Effective mass along ∇x from the ground state's density, in an orthorhombic lattice with space group Pccn

In the infinite continuum, H = −∇² + (∇²√ρ)/√ρ has ground state √ρ, where

ρ = 1 + 0.15 C₁ + 0.5 C₂ − 0.7 C₃
C₁ = sin x sin y
C₂ = cos x cos y cos z
C₃ = cos x sin 2y sin z

The coordinates are the phases of the reciprocal basis vectors, in which ∇² = ∂x² + 0.75∂y² + 1.25∂z². For small k along ∇x the lowest band is φ|k|². Bound φ = m/m*, which is also a mean-field condensate's superfluid fraction at this density.

Bounds and percentage ranges are rounded outwards (lower limits down, upper ones up). Percentages come from the printed numbers.

For periodic u, the state √ρ exp(iκ(x + u)) has energy κ²J, where J = ⟨ρ|∇(x + u)|²⟩ is a mean over the cell. The best u is exact to order κ², so φ = min J. Subdividing the cell proves 0.2 ≤ ρ ≤ 1.8, so φ ≥ 0.2. By Cauchy–Schwarz, any conserved current also gives a lower bound. A uniform one gives φ ≥ 1/⟨1/ρ⟩ ≥ 0.87, and straight streamlines (Leggett) the mean of each line's harmonic mean, φ ≥ 0.88. At fixed x, ρ averages to 1, so no u(x) improves on φ ≤ 1.

Any u has a residual r = ∇·ρ∇(x + u), and correcting it would lower J by exactly ⟨r (−∇·ρ∇)⁻¹ r⟩. Replacing ρ there by its extremes puts the minimum between J − R/0.2 and J − R/1.8, where R = ⟨r (−∇²)⁻¹ r⟩. These 17 waves are needed, with −∇²f = tf:

wave | t | mean square
f₁ = cos x sin y | 1.75 | 1/4
f₂ = sin x cos y cos z | 3 | 1/8
f₃ = sin x sin 2y sin z | 5.25 | 1/8
f₄ = cos y sin z | 2 | 1/4
f₅ = sin 2x | 4 | 1/2
f₆ = sin 2y cos z | 4.25 | 1/4
f₇ = cos 2x cos y sin z | 6 | 1/8
f₈ = sin 2x cos 2y | 7 | 1/4
f₉ = cos 3y sin z | 8 | 1/4
f₁₀ = cos 2x sin 2y cos z | 8.25 | 1/8
f₁₁ = sin 2x cos 2z | 9 | 1/4
f₁₂ = sin 2x sin y sin 2z | 9.75 | 1/8
f₁₃ = cos 2x cos 3y sin z | 12 | 1/8
f₁₄ = sin 2x cos 2y cos 2z | 12 | 1/8
f₁₅ = sin 2x sin 3y sin 2z | 15.75 | 1/8
f₁₆ = sin 2x cos 4y | 16 | 1/4
f₁₇ = sin 2x cos 4y cos 2z | 21 | 1/8

∇x·∇C₁ = f₁, ∇x·∇C₂ = −f₂ and ∇x·∇C₃ = −f₃. So u = 0 has r = 0.15 f₁ − 0.5 f₂ + 0.7 f₃ and R = 0.15²×(1/4)/1.75 + 0.5²×(1/8)/3 + 0.7²×(1/8)/5.25 ≈ 0.0252976, giving 0.873 ≤ φ ≤ 0.986, which gains nothing from below. Next vary u in f₁, f₂ and f₃.

−∇·(C₁∇f₁) = (1/2) f₅ − (7/8) f₈
−∇·(C₂∇f₁) = (3/8) f₆ + (7/8) f₁₀
−∇·(C₃∇f₁) = −(3/16) f₄ + (5/16) f₇ − (9/16) f₉ − (17/16) f₁₃
−∇·(C₁∇f₂) = (11/16) f₆ − (19/16) f₁₀
−∇·(C₂∇f₂) = (1/4) f₅ + (7/16) f₈ + (9/16) f₁₁ + (3/4) f₁₄
−∇·(C₃∇f₂) = (15/32) f₁₂ + (27/32) f₁₅
−∇·(C₁∇f₃) = (11/16) f₄ − (19/16) f₇ − (23/16) f₉ + (31/16) f₁₃
−∇·(C₂∇f₃) = (3/4) f₁₂ + (9/8) f₁₅
−∇·(C₃∇f₃) = (1/4) f₅ − (9/16) f₁₁ − f₁₆ + (21/16) f₁₇

With coefficients c₁, c₂ and c₃, J = 1 − 0.075 c₁ + 0.125 c₂ − 0.175 c₃ + 0.4375 c₁² + 0.375 c₂² + 0.65625 c₃². Near its minimum, u = 0.09 f₁ − 0.17 f₂ + 0.13 f₃ has J ≈ 0.97472 and
r = −0.0075 f₁ + 0.01 f₂ + 0.0175 f₃ − 0.02521875 f₄ + 0.03725 f₅ + 0.00065625 f₆ + 0.04284375 f₇ + 0.049 f₈ − 0.00740625 f₉ − 0.06965625 f₁₀ − 0.003375 f₁₁ − 0.10453125 f₁₂ − 0.10471875 f₁₃ + 0.06375 f₁₄ − 0.17353125 f₁₅ − 0.091 f₁₆ + 0.1194375 f₁₇.
Then R ≈ 0.00122 (its largest parts being 20% from f₁₅, 14% from f₅ and 11% from f₁₂), so 0.9686 ≤ φ ≤ 0.9741. The best u has the symmetry of ∇x·∇ρ, and all such waves up to a cutoff give:

symmetrized waves in u | J ≤ | φ ≥ | φ ≤ | width/(1 − φ) | time
6 with t ≤ 5.25 | 0.9745 | 0.9695 | 0.9740 | 17% | 1 ms
16 with t ≤ 9 | 0.9743 | 0.9702 | 0.9739 | 14% | 0.9 ms
36 with t ≤ 16 | 0.97348 | 0.97267 | 0.97339 | 2.7% | 1 ms
80 with t ≤ 28 | 0.97333 | 0.97313 | 0.97331 | 0.67% | 2 ms
182 with t ≤ 48 | 0.973280 | 0.973259 | 0.973278 | 0.071% | 4 ms
401 with t ≤ 82.25 | 0.9732742 | 0.9732724 | 0.9732740 | 0.0060% | 10 ms

So 1.0274598 ≤ m*/m ≤ 1.0274616. Second order in ρ − 1 gives 1 − 0.0252976, which is provably too high, by 5.3% to 5.4% of 1 − φ. Along ∇y, φ lies in [0.9508, 0.9510], so that direction is heavier. Along ∇z, φ lies in [0.9699, 0.9700], so that direction is heavier.

Changing the modulation gives:

ρ | second order | certified φ
1 + 0.075 C₁ + 0.25 C₂ − 0.35 C₃ | 0.9937 | [0.9935, 0.9936]
1 + 0.5 C₂ − 0.7 C₃ | 0.9779 | [0.9767, 0.9768]
1 + 0.15 C₁ − 0.7 C₃ | 0.9851 | [0.9844, 0.9845]
1 + 0.15 C₁ + 0.5 C₂ | 0.9864 | [0.9860, 0.9861]